Local energies of the spin-3/2 Heisenberg bond-alternating chain with rhombic anisotropy and a field along z

Each cell n ∈ ℤ has spins aₙ and bₙ of length 3/2 (ħ = 1), and

H = Σₙ [aₙ·bₙ + 2 bₙ·aₙ₊₁ − [(aˣₙ)² − (aʸₙ)²] − [(bˣₙ)² − (bʸₙ)²] − 1.5 (aᶻₙ + bᶻₙ)].

Bound the ground-state energy per cell, e, by Barta's inequality with Jastrow functions.

Bounds are rounded outwards (lower ones down, upper ones and ⟨H⟩ up), but a fraction's decimal after ≈ is rounded to the nearest. Gaps come from the printed bounds.

Turning every aₙ by π about z leaves no positive off-diagonal element. The ground state is then nonnegative, so for any ψ > 0, e is an average of the local energy Hψ/ψ per cell over configurations, and at least its minimum. For spins of length s and z component m, put ψ = φ Π √binomial(2s, s + m). A step from m to m ± 1 then contributes s ∓ m in place of a square root. A pattern lists the sites in the order a₁, b₁, a₂, … and repeats. Single and double arrows are m = ±½ and ±3/2.

For φ = 1 the local energy is −3.75 on ⇑⇑, −9.25 on ⇑↑, −16.75 on ⇑↓, −26.25 on ⇑⇓ and −13.75 on ↑⇓, and a search of all patterns finds nothing lower than −26.25.

For φ = Πₙ u^((aᶻₙ)² + (bᶻₙ)²), lowering aᶻₙ and raising bᶻₙ multiplies φ by u^(−2aᶻₙ + 2bᶻₙ + 2); lowering bᶻₙ and raising aᶻₙ₊₁, by u^(−2bᶻₙ + 2aᶻₙ₊₁ + 2); lowering aᶻₙ twice, by u^(−4aᶻₙ + 4); lowering bᶻₙ twice, by u^(−4bᶻₙ + 4) (with the values before the move).

pattern | local energy | at u = 4/3
⇑⇑ | 2.25 − 6u⁻² | −1.1250
⇑↑ | −5.25 − 3u⁻² − u² | −8.7153
⇑↓ | −3.75 − 12u⁻² − u² | −12.2778
⇑⇓ | −6.75 − 13.5u⁻⁴ − 6u⁻² | −14.3965
↑↑ | −0.75 − 8u² | −14.9722
↑↓ | −6.75 − 2u² − 1.5u⁴ | −15.0463

Each piece of the local energy depends on at most two consecutive spins, so a configuration is a path through overlapping words, and the lowest is a cycle. The table shows a few, including the lowest from a search of them all, the pattern ↑↓, so e ≥ −1625/108 ≈ −15.0463.

For φ = Πₙ u^(aᶻₙ + bᶻₙ) v^((aᶻₙ)² + (bᶻₙ)²) w^(2 aᶻₙbᶻₙ) t^(2 bᶻₙaᶻₙ₊₁), lowering aᶻₙ and raising bᶻₙ multiplies φ by v^(−2aᶻₙ + 2bᶻₙ + 2) w^(2aᶻₙ − 2bᶻₙ − 2) t^(−2bᶻₙ₋₁ + 2aᶻₙ₊₁); lowering bᶻₙ and raising aᶻₙ₊₁, by v^(−2bᶻₙ + 2aᶻₙ₊₁ + 2) w^(−2aᶻₙ + 2bᶻₙ₊₁) t^(2bᶻₙ − 2aᶻₙ₊₁ − 2); lowering aᶻₙ twice, by u⁻² v^(−4aᶻₙ + 4) w^(−4bᶻₙ) t^(−4bᶻₙ₋₁); lowering bᶻₙ twice, by u⁻² v^(−4bᶻₙ + 4) w^(−4aᶻₙ) t^(−4aᶻₙ₊₁).

pattern | local energy | at u = 19/16, v = 25/23, w = 14/15, t = 22/25
⇑⇑ | 2.25 − 6u⁻²v⁻²w⁻⁶t⁻⁶ | −9.4812
⇑↑ | −0.75 − 3(u⁻²v⁻²w⁻²t⁻² + w²) − u⁻²v²w⁻⁶t⁻⁶ − 1.5t² | −9.9234
⇑↓ | −3.75 − 3(u⁻²v⁻²w²t² + v⁻²w²t⁴) − 6v⁻²w⁴t² − u²v²w⁶t⁶ | −9.7869
⇑⇓ | −6.75 − 3(u⁻²v⁻²w⁶t⁶ + u²v⁻²w⁶t⁶) − 4.5v⁻⁴w⁴t⁶ − 9v⁻⁴w⁶t⁴ | −12.0940
↑↑ | −0.75 − 2(u⁻²v²w⁻²t⁻² + v²w⁻²) − 4v²t⁻² | −12.0492
⇓⇓ | 11.25 − 6u²v⁻²w⁻⁶t⁻⁶ | −12.0780
⇑⇑⇓⇓ | −2.25 − 3(u⁻²v⁻²w⁻⁶t⁶ + u²v⁻²w⁻⁶t⁶) − 9v⁻⁴w⁻⁶t⁴ | −11.8799

With words of four spins, the search finds no cycle below the pattern ⇑⇓, so e ≥ −12.0940.

A matrix-product state of bond dimension 32 gives e ≤ −11.082. Each row below optimizes one factor for every product of z components of its type. Distances count places in the order above. The factors printed above were simplified, so a row of the same type can do better. A gap is the distance to −11.082 as a fraction of |e| ≈ 11.082.

products | factors | e ≥ | gap | some lowest patterns | ⟨H⟩ in ψ | time
one site, degree ≤ 2 | 4 | −14.715 | 33% | ⇑⇓, ↑↓, ↓↑ | −9.062 | 0.01 s
pairs, distance ≤ 1 | 6 | −12.063 | 8.9% | ⇑⇓, ↑↑, ⇓⇑ | −11.019 | 0.02 s
pairs, distance ≤ 2 | 8 | −12.007 | 8.3% | ⇑⇓, ↑↑, ⇓⇑ | −11.019 | 0.1 s
degree ≤ 4, distance ≤ 1 | 18 | −11.621 | 4.9% | ⇑⇓, ↑↓, ↓↑ | −11.038 | 0.9 s

So local energies and that state give −11.621 ≤ e ≤ −11.082. The lower bound comes from the optimized factors of the row “degree ≤ 4, distance ≤ 1”, by a separate certificate that is not printed. For comparison, locally translation-invariant density matrices on four spins give e ≥ −11.146 (0.4 s), a gap of 0.064, which is 8.4 times narrower than the 0.539 of local energies. Altogether, with those density matrices, −11.146 ≤ e ≤ −11.082.